A moment hierarchy for spins 1 on a 20-site fragment of the simple cubic lattice

All 20 sites have spin s = 1. H = Σ J Sᵢ·Sⱼ over 36 bonds:
J = 1 on 1–2, 1–3, 1–8, 2–4, 2–9, 3–4, 3–11, 4–12, 5–6, 5–8, 5–13, 6–9, 6–14, 7–8, 7–10, 7–15, 8–9, 8–11, 8–16, 9–12, 9–17, 10–11, 10–18, 11–12, 11–19, 12–20, 13–14, 13–16, 14–17, 15–16, 15–18, 16–17, 16–19, 17–20, 18–19, 19–20
It has 3.5×10⁹ states and 6 site symmetries. Enclose its ground-state energy E₀.

Bounds are rounded outwards (lower ones down, upper ones up). Gaps and percentages come from the printed bounds.

Luttinger–Tisza. As a matrix, J + diag(μ) ⪰ 0 for μ = 3 on {1…7,10,13,14,15,18,20}, 6 on {8}, 5 on {9,11,16} and 4 on {12,17,19}. Then H + ½Σ μSᵢ² is a sum of squares, and E₀ ≥ −½Σ μ s(s+1) = −½(13×3×2 + 6×2 + 3×5×2 + 3×4×2) ≥ −72.000. With s² instead, unentangled states have ⟨H⟩ ≥ −36.000.

Or split H into solvable pieces and their symmetry images, and add up the minima. S(A) sums the spins on the sites A:
  S₈·S(1,5,7,9,11,16) ≥ −1×(6 + 1) = −7
  S₁₂·S(4,9,11,20) ≥ −1×(4 + 1) = −5; likewise S₁₇·S(9,14,16,20) and S₁₉·S(11,16,18,20)
  S₂·S(1,4,9) ≥ −1×(3 + 1) = −4 [6 images]
So E₀ ≥ −7 − 3×5 − 6×4 = −46. Luttinger–Tisza's optimum would make S₈·S(1,5,7,9,11,16) ≈ −12.0, below its minimum.

Singlets on 1–3, 2–4, 5–13, 6–14, 7–15, 8–16, 9–17, 10–18, 11–19, 12–20 give E₀ ≤ −10×2 = −20.

Matrix-product states of spin 0 keeping 10, 30, 100 and 300 multiplets (16 s) certify E₀ ≤ −42.943, −43.338, −43.390 and −43.392. From below, minimize ⟨H⟩ over moments that obey ⟨O†O⟩ ≥ 0 for O in a growing span of operators, and two commutator conditions that any ground state meets. Quadratics are Sᵢ·Sⱼ, Sᵢ×Sⱼ and the symmetric traceless tensors SᵢᵃSⱼᵇ (also with i = j). Gaps are relative to the best trial energy, −43.392:
  the identity and the 20 spins, which is Luttinger–Tisza with the best μ (43 moments, <0.1 s): E₀ ≥ −72.000, gap 66%
  + quadratics on the 36 bonds (497 moments, 0.3 s): E₀ ≥ −44.468, gap 2.5%
  + quadratics on 96 pairs within distance 2 (1995 moments, 4 s): E₀ ≥ −43.751, gap 0.83%
  + ⟨[H, Sᵢ·Sⱼ×Sₖ]⟩ = 0 on connected sites (1995 moments, 5 s): no gain at this precision
  + ⟨[O†, [H, O]]⟩ ≥ 0 on bonds (1995 moments, 4 s): no gain at this precision
So −2.1876 ≤ E₀/20 ≤ −2.1696. Entanglement gains at least −36 + 43.392 = 7.392, and the enclosure's width, 0.359, is 4.9% of that.

The quadratics gain 28.249 in reaching −43.751. That bound falls to −46.168 (9% of the gain lost) without Sᵢ·Sⱼ, falls to −55.202 (41% of the gain lost) without Sᵢ×Sⱼ and barely changes without the tensors.

Uncertified mean ⟨Sᵢ·Sⱼ⟩ in the last relaxation (trial state in brackets), for 48 of the 190 pairs:
  distance 1: −1.335 (−1.321) on 6 pairs like 1–2, −1.118 (−1.108) on 3 pairs like 1–8, −1.311 (−1.305) on 6 pairs like 2–4, −1.163 (−1.150) on 6 pairs like 2–9, −1.218 (−1.206) on 3 pairs like 4–12, −1.088 (−1.085) on 3 pairs like 8–9, −1.144 (−1.138) on 6 pairs like 9–12
  distance 2: 0.960 (0.963) on 3 pairs like 1–4
  distance 3: −0.806 (−0.817) on 6 pairs like 1–6
  distance 4: 0.765 (0.758) on 6 pairs like 1–14
The pieces' gap of 6.0% arises as the trial state's unrounded correlations give S₈·S(1,5,7,9,11,16) ≈ −6.58 against −7, S₁₂·S(4,9,11,20) ≈ −4.72 against −5 and S₂·S(1,4,9) ≈ −3.78 against −4.

With ⟨H⟩ at most the trial energy, quadratics and commutators certify that in any ground state ⟨Sᵢ·Sⱼ⟩, averaged over the 3 pairs like 8–9, is in [−1.182, −0.923], out of [−2, 1]. Likewise S(S+1) ≤ 4, so the total spin is at most 1. As no loop is frustrated, Lieb–Mattis does better, and gives exactly 0.